Ground-state energy in 9 dimensions of jellium with the inverse-cube repulsion 1/r³

Identical classical particles lie in 9 dimensions at mean density 1, with the pair energy v(r) = 1/r³. A uniform neutralizing background removes the k = 0 Fourier component. Bound e₀, the infimum of the energy per particle e over all periodic configurations, with any cell and any number of particles in it.

Bounds are rounded outwards (lower ones down, upper ones up). Gaps come from the printed bounds.

The potential is a mixture of Gaussians, v = ∫ exp(−τr²) dμ with dμ = τ^(1/2) dτ/Γ(3/2). Each is positive and has a positive transform, so it contributes at least the larger of 0 and [(π/τ)^(9/2) − 1]/2, before the background is subtracted. So split v at τ = π into the narrow part s = Γ(3/2, πr²)/(Γ(3/2) r³) and the wide part w, with ŵ(k) = ∫₀^π (π/τ)^(9/2) exp(−π²k²/τ) dμ. Poisson summation gives
e = b + ½ Σ n s(r) + ½ Σ m ŵ(k),
where n is the mean number of partners at distance r, m ≥ 0 is the Bragg intensity at |k| > 0 (1 for each reciprocal vector of a lattice), and transforms use exp(−2πik·x). Both sums are nonnegative, as in Onsager's argument, so e₀ ≥ b = [−ŝ(0) − w(0)]/2 ≈ (−2.0944 − 4.18879)/2, which rounds down to −3.14160.

The lowest six of 8 crystals, with both sums taken over all shells and their tails bounded:
crystal | first two r (n) | ½ Σ n s | first two k (m) | ½ Σ m ŵ | e, at most
D₉⁺ | 1.414 (144), 1.5 (256) | 0.25052 | 1.414 (144), 1.5 (256) | 0.31532 | −2.5757
A₉⁺⁵ | 1.331 (90), 1.488 (90) | 0.2937 | 1.344 (90), 1.503 (252) | 0.3706 | −2.4773
A₉⁺² | 1.344 (90), 1.503 (252) | 0.2893 | 1.331 (90), 1.488 (90) | 0.3782 | −2.4741
D₉* | 1.08 (18), 1.527 (144) | 0.5446 | 1.309 (144), 1.852 (2034) | 0.5691 | −2.0279
D₉ | 1.309 (144), 1.852 (2034) | 0.4308 | 1.08 (18), 1.527 (144) | 0.7921 | −1.9187
A₉* | 1.078 (20), 1.438 (90) | 0.61512 | 1.244 (90), 1.76 (1260) | 0.70071 | −1.8257

The sums can't both be small. For any radial Schwartz function g, Σ n g(r) − Σ m ĝ(k) = ĝ(0) − g(0), so g ≤ s and ĝ ≥ −ŵ give Cohn and Kumar's bound e₀ ≥ b + [ĝ(0) − g(0)]/2. One shell, the same in r and k, satisfies this identity for every cubic in x = πr² times e⁻ˣ if 8x² − 78x + 143 = 0 and n = m = eˣ/((4/9)x − 1). The larger root is x = 7.302, so r = 1.5246 and n = 660.6. A cubic can thus gain at most (660.6/2)(0.0006175 + 0.0007607), which rounds up to 0.456. With x = πr² and y = πk², the transform takes x, x², x³ times e⁻ˣ to 4.5 − y, 24.75 − 11y + y², 160.875 − 107.25y + 19.5y² − y³ times e⁻ʸ. So
g = (−0.603 − 0.003603x + 0.1045x² − 0.01037x³) e⁻ˣ has
ĝ = (0.29888775 − 0.0337145y − 0.097715y² + 0.01037y³) e⁻ʸ.
Interval arithmetic proves both inequalities for this pair, which gains 0.450943875: e₀ ≥ −2.70.

Optimized polynomials, verified in the same way. Gaps are relative to the correlation energy, 2.576, by which the upper bound undercuts the 0 of uncorrelated particles. The shells (uncertified) are the first with a weight over 0.001 in the relaxed optimum, the cheapest n, m ≥ 0 that obey Poisson's formula to that degree. No configuration need have them.
degree | r (n) | k (m) | lower bound | gap | seconds
3 | 1.525 (661) | 1.525 (661) | −2.687 | 4.3% | 0.07
7 | 1.474 (437), 2.114 (7732) | 1.474 (437), 2.114 (7732) | −2.6116 | 1.4% | 0.08
11 | 1.464 (402), 2.053 (5143) | 1.464 (402), 2.053 (5143) | −2.5971 | 0.83% | 0.1
19 | 1.461 (391), 2.032 (4417) | 1.461 (391), 2.032 (4417) | −2.5928 | 0.66% | 0.1
31 | 1.46 (390), 2.03 (4348) | 1.46 (390), 2.03 (4348) | −2.5925 | 0.65% | 0.3
So −2.5925 ≤ e₀ ≤ −2.5757.

On the D₉⁺ crystal, the slack n (s − g)/2 or m (ŵ + ĝ)/2 of the last g is shared as 27.0% at r = 1.414, 16.8% at r = 1.5, 1.7% at r = 2, 30.5% at k = 1.414, 18.6% at k = 1.5, 1.8% at k = 2 and 3.6% farther out.

With the g of degree 31, Σ n (s − g) is at most twice the gap of 0.0168 in any configuration at least as good as the best crystal here. For r ≤ 1.15, s − g ≥ 0.017, so a particle averages at most 2.0 partners there, where an ideal gas has 12.